Quantum Max Cut on a 3-regular graph with 12 vertices and 18 edges, with weights

On 12 qubits, hᵢⱼ = (1 − SWAPᵢⱼ)/2 projects on a singlet. Bound the top eigenvalue λ of Σ w hᵢⱼ over the 18 edges:
w = 3 on 1–6, 5–6, 7–8, 8–9, 10–11, 10–12
w = 2 on 1–2, 2–11, 3–8, 4–5, 4–12, 7–9
w = 1 on 1–5, 2–3, 3–4, 6–7, 9–10, 11–12

Bounds are rounded outwards (lower ones down, upper ones up). Percentages come from the printed bounds, and the share of λ that the matching achieves is rounded down.

Any state's score bounds λ from below. A maximum cut, {1,3,5,7,9,11,12} | {2,4,6,8,10}, misses 1–5, 7–9, 11–12, and scores 32/2 as a product state. Singlets on the matching 1–2, 3–8, 4–12, 5–6, 7–9, 10–11 leave 1/4 on the other edges, and score 14 + 22/4 = 19.5.

From above, a star of d edges has Σh ≤ (d+1)/2, so the positive parts of 2⟨h⟩ − 1 form a fractional matching. Its dual, yᵢ + yⱼ ≥ w with y = 2 on {6,8,10} and 1 on {1,2,4,5,7,9,11,12} (0 elsewhere), gives λ ≤ (36 + 14)/2 = 25.

Squares of Hermitian operators are nonnegative, and expand by h² = h and {hᵢⱼ, hᵢₖ} = (hᵢⱼ + hᵢₖ − hⱼₖ)/2. Images are under the 4 symmetries generated by (1 5)(2 4)(11 12) and (1 11)(5 12)(6 10)(7 9).
  (5 − 3(h₁,₂ + h₂,₁₁) − h₂,₃)² = 25 − 15(h₁,₂ + h₂,₁₁) − 6h₂,₃ − 1.5(h₁,₃ + h₃,₁₁) − 4.5h₁,₁₁, weight 2, 2 images
  (7 − 4(h₁,₂ + h₂,₁₁) − 2h₂,₃)² = 49 − 28(h₁,₂ + h₂,₁₁) − 16h₂,₃ − 4(h₁,₃ + h₃,₁₁) − 8h₁,₁₁, weight 2, 2 images
  (5 − 3(h₁,₆ + h₅,₆) − h₆,₇)² = 25 − 15(h₁,₆ + h₅,₆) − 6h₆,₇ − 4.5h₁,₅ − 1.5(h₁,₇ + h₅,₇), weight 7, 2 images
  (8 − 6h₃,₈ − 3(h₇,₈ + h₈,₉))² = 64 − 42h₃,₈ − 25.5(h₇,₈ + h₈,₉) − 9(h₃,₇ + h₃,₉) − 4.5h₇,₉, weight 2
  (3 − 2(h₁,₅ + h₁,₆ + h₅,₆))² = 9 − 6(h₁,₅ + h₁,₆ + h₅,₆), weight 4, 2 images
  (3 − 2(h₇,₈ + h₇,₉ + h₈,₉))² = 9 − 6(h₇,₈ + h₇,₉ + h₈,₉), weight 13
The weighted sum is ≥ 0, with constant 2×2×25 + 2×2×49 + 2×7×25 + 2×64 + 2×4×9 + 13×9 = 963. Dropping non-edges, each coefficient of −h should reach 43w:
  1–2, 2–11, 4–5, 4–12: 2×15 + 2×28 = 86
  1–5, 11–12: 7×4.5 + 4×6 = 55.5
  1–6, 5–6, 10–11, 10–12: 7×15 + 4×6 = 129
  2–3, 3–4: 2×6 + 2×16 = 44
  3–8: 2×42 = 84, short by 2
  6–7, 9–10: 7×6 = 42, short by 1 each
  7–8, 8–9: 2×25.5 + 13×6 = 129
  7–9: 2×4.5 + 13×6 = 87
Since h ≤ 1, λ ≤ (963 + 4)/43 < 22.4884.

Diagonalization certifies 21.1724 ≤ λ ≤ 21.1725. Measured from the lower end, the stars are 18% off and these squares 6.2%. At level k of a hierarchy, a semidefinite program finds the best sum of squares of degree-k polynomials in Paulis or swaps:
  Pauli level 1 (25 moments): λ ≤ 30.0157, 42% off
  swap level 1 (441 moments, 0.1 s): λ ≤ 21.5750, 1.9% off
  Pauli level 2 (441 moments, 0.2 s): λ ≤ 21.3029, 0.62% off
  swap level 1 plus products of two edges (1645 moments, 3 s): λ ≤ 21.1789, 0.031% off

Uncertified ⟨h⟩ at swap level 1 (in brackets, the top eigenstate), for one edge of each symmetry class: 0.68 (0.67) on 1–2, 0.07 (0.05) on 1–5, 0.70 (0.70) on 1–6, 0.55 (0.53) on 2–3, 0.69 (0.54) on 3–8, 0.48 (0.45) on 6–7, 0.60 (0.71) on 7–8, 0.24 (0.01) on 7–9.

Total spin 6 scores 0. For each lower total spin S, the top eigenvalue, and its bound from swap level 1 with ⟨hS²⟩ = S(S+1)⟨h⟩ imposed:
  S = 5, irrep [11,1], dimension 12 − 1 = 11: 5.751; bound 5.971
  S = 4, irrep [10,2], dimension 66 − 12 = 54: 11.171; bound 11.777
  S = 3, irrep [9,3], dimension 220 − 66 = 154: 16.180; bound 16.728
  S = 2, irrep [8,4], dimension 495 − 220 = 275: 19.468; bound 19.999
  S = 1, irrep [7,5], dimension 792 − 495 = 297: 21.172; bound 21.565
  S = 0, irrep [6,6], dimension 924 − 792 = 132: 20.945; bound 21.367
Only S = 0 and 1 have bounds reaching λ.

By the printed squares alone, the matching achieves 19.5/22.4884 ≥ 86.7% of λ.